The head of the 3 ← 0 band of ⁶⁴Zn¹²⁷I

For the ²Σ⁺ state of ⁶⁴Zn¹²⁷I, with electron spin ignored, let ρ = r/(2.519 Å) > 0 be the scaled bond length and z = 1 − 1/ρ. At rotational quantum number J, in cm⁻¹,

H_J = 0.06249(−d²/dρ² + J(J + 1)/ρ²) + V, V = 195400z² − 263000z³ − 261000z⁴ − 2278000z⁵ + 19000000z⁶.

The constant B = 0.06249 belongs to the reduced mass 42.513 u. V was fitted to CCSD(T)/def2-TZVPP energies from 2.33 to 2.89 Å (rms error 1 cm⁻¹ about its unrounded minimum) and made to keep a single well outside that range; the rounded numbers define H_J.

Its eigenvalues are E(v, J), v = 0, 1, …. The R branch has lines R(J) = E(3, J + 1) − E(0, J). Find a J at which they stop rising and turn back, and prove it. All claims are about this model, not about experiment.

Bounds, including derived ones, are rounded outwards (lower ones down, upper ones up). Widths come from the rounded bounds, not all of which are printed.

An uncertified grid solution has rotational constants B₀ = 0.0623645 and B₃ = 0.0615902. With m = J + 1 the lines are then near 653.73 + 0.1239547m − 0.0007743m², highest at J ≈ 79.0. The centrifugal term −4Dm³, with D = 0.06249²/195400 = 2.00×10⁻⁸, moves this to 78.1, and the grid's own lines peak at J = 78. A proof needs opposite signs for

R(78) − R(77) = E(3, 79) − E(3, 78) − E(0, 78) + E(0, 77),
R(79) − R(78) = E(3, 80) − E(3, 79) − E(0, 79) + E(0, 78).

Upper bounds alone decide neither. Sharp lower bounds up to v = 3 need a rough one on v = 4. Sturm's theorem gives V ≥ 144400z² on z < 1. This Kratzer potential has the exact levels 144400·(1 − g/n²), with g = 144400/0.06249 = 2310769.72 and n = v + ½ + √(g + (J + ½)²). Hence E(4, 77) ≥ 1222.2 (n = 1526.595915), E(4, 78) ≥ 1231.8 (n = 1526.647159), E(4, 79) ≥ 1241.5 (n = 1526.699058) and E(4, 80) ≥ 1251.4 (n = 1526.751613).

At J = 79, the 4 functions ρ^(1745.7 + k) exp(−1734ρ), k = 0, 1, 2, 3, have Ritz values θ = 503.6357, 721.5482, 937.9202, 1152.7880, rounded up. The residuals (H − θᵢ)φᵢ of the Ritz vectors have the Gram matrix

G ≈ [0.830095, −5.87569, 0.627503, 0.392971; −5.87569, 42.0726, −10.1232, 4.62511; 0.627503, −10.1232, 107.230, −23.5976; 0.392971, 4.62511, −23.5976, 214.474].

The distances to 1241.5 are d = 737.864, 519.952, 303.580, 88.7121. Lehmann's lower bounds are the eigenvalues of the matrix form of Temple's formula,

θᵢδᵢⱼ − Gᵢⱼ/√(dᵢdⱼ) ≈ [503.6345, 0.0095, −0.0013, −0.0015; 0.0095, 721.4672, 0.0255, −0.0215; −0.0013, 0.0255, 937.5670, 0.1438; −0.0015, −0.0215, 0.1438, 1150.3703],

namely E(0, 79) ≥ 503.6344, E(1, 79) ≥ 721.4672, E(2, 79) ≥ 937.5668 and E(3, 79) ≥ 1150.3703.

The table's first two rows take their upper bounds from ρ^1745.7 to ρ^1748.7, times exp(−1734ρ), and each later row adds one power at either end. Widths of enclosures are relative to 2B = 0.12498, the spacing of lines near the band's origin. Bounds that are not printed are kept to 7 decimals. Lehmann's times leave out optimizing the Kratzer potential and the exponents.

lower bounds | width of E(0, 79) | width of E(3, 79) | R(78) − R(77) | R(79) − R(78) | time
Kratzer | 12200% | 79200% | [−115, 115] | [−115, 115] | 300 ms
Lehmann, 4 functions | 1.0% | 1930% | [−2.5, 2.5] | [−2.5, 2.5] | 30 ms
Lehmann, 6 functions | 0.0030% | 1900% | [−2.4, 2.4] | [−2.4, 2.4] | 30 ms
Lehmann, 8 functions | 8.0×10⁻⁵% | 3.3% | [−0.0038, 0.0044] | [−0.0054, 0.0029] | 50 ms
Lehmann, 10 functions | 8.0×10⁻⁵% | 0.077% | [0.00024, 0.00043] | [−0.00138, −0.00117] | 50 ms
Lehmann, 12 functions | 8.0×10⁻⁵% | 0.0027% | [0.0003338, 0.0003407] | [−0.0012757, −0.0012686] | 50 ms
Lehmann, 14 functions | 8.0×10⁻⁵% | 0.00016% | [0.0003370, 0.0003376] | [−0.0012724, −0.0012719] | 50 ms

Both signs are first decided with 10 functions. The last row gives

J | E(0, J) | E(3, J + 1) | R(J)
77 | [484.1298439, 484.1298440] | [1142.7656340, 1142.7656342] | [658.6357900, 658.6357903]
78 | [493.8206268, 493.8206269] | [1152.4567542, 1152.4567544] | [658.6361273, 658.6361276]
79 | [503.6346540, 503.6346541] | [1162.2695093, 1162.2695094] | [658.6348552, 658.6348554]

So the R branch of ⁶⁴Zn¹²⁷I turns back at J = 78, about 4.91 cm⁻¹ above the band's origin. The rigid estimate 79.0 is 1 line too late, and the corrected one, 78.1, names the right line.

Gaps and ratios use the printed bounds unless stated. Intermediate decimals and uncertified values are each rounded from full precision.